An electron in a nanocrystal of cubic symmetry with 30 facets

In nm, the crystal is cut out by x ≤ 6 and 2x + y ≤ 13, with their images under every permutation and sign change of x, y and z. Bound the lowest eigenvalue λ of the continuum −∇² with hard walls, and the confinement energy 38.1λ/m meV for an effective mass of m = 0.2 electron masses.

Bounds are rounded outwards (lower ones down, upper ones up). Gaps, percentages and energies in meV come from the printed bounds.

facet | copies | corners | area | distance from (0, 0, 0) | copies×area/distance
x = 6 | 6 | (6, −1, −1), (6, 1, −1), (6, 1, 1), (6, −1, 1) | 4 | 6 | 4
2x + y = 13 | 24 | (6, 1, −1), (13/3, 13/3, −13/3), (13/3, 13/3, 13/3), (6, 1, 1) | 80√5/9 | 13√5/5 | 3200/39

The volume is 48 + 8320/9 = 8752/9, and a ball of that volume has a lower level (Faber–Krahn), so λ ≥ 0.2612. A trial state that is constant on scaled copies of the surface gives λ ≤ π²Σ(area/distance)/(3×volume) ≈ π²×86.051/(3×972.44), at most 0.2912.

The section at height z or −z has the area S = 332/3 for 0 ≤ z ≤ 1, 338/3 − 2z² for 1 ≤ z ≤ 13/3 and 676 − 208z + 16z² for 13/3 ≤ z ≤ 6. By Faber–Krahn in the plane it costs at least V = (2.4048255…)²π/S, so the lowest level of −f″ + Vf is a lower bound. With each slab's least V, integrate −f″ + Vf = 0.246f downwards from f(6) = 0:

down to z | largest S | V ≥ | −f′/f
5.6 | 12.96 | 1.40 | 2.65
5.2 | 27.04 | 0.671 | 1.38
4.8 | 46.24 | 0.392 | 0.930
4.4 | 70.56 | 0.257 | 0.681
4 | 80.67 | 0.225 | 0.529
3.6 | 86.75 | 0.209 | 0.424
3.2 | 92.19 | 0.197 | 0.346
2.8 | 96.99 | 0.187 | 0.283
2.4 | 101.1 | 0.179 | 0.230
2 | 104.7 | 0.173 | 0.184
1.6 | 107.55 | 0.168 | 0.142
1.2 | 109.8 | 0.165 | 0.103
0.8 | 110.7 | 0.164 | 0.068
0.4 | 110.7 | 0.164 | 0.034
0 | 110.7 | 0.164 | 0.00074

With no node and f still growing at the middle, λ ≥ 0.246. Among states even under x → −x, y → −y and z → −z, Liu's Crouzeix–Raviart bound (11166 faces) puts the first two levels above 0.255 and 0.791. Given the second, Lehmann–Goerisch turns each Ritz upper bound into a lower one, here with polynomials on 144 tetrahedra:

degree | functions | lower | upper | gap/upper | time
2 | 196 | 0.2664 | 0.2710 | 1.7% | 50 ms
3 | 654 | 0.26789 | 0.26823 | 0.13% | 0.1 s
4 | 1544 | 0.267995 | 0.268074 | 0.029% | 0.3 s
6 | 5196 | 0.268024 | 0.268038 | 0.0052% | 1.2 s

With 0.268024 ≤ λ ≤ 0.268038, the energy is 51.0585 to 51.0613 meV, of which Faber–Krahn proves 97% and the slices 92%. The lowest level that is odd under x → −x lies in [0.54691, 0.54715], by the same method, so it is 53.125 to 53.174 meV higher.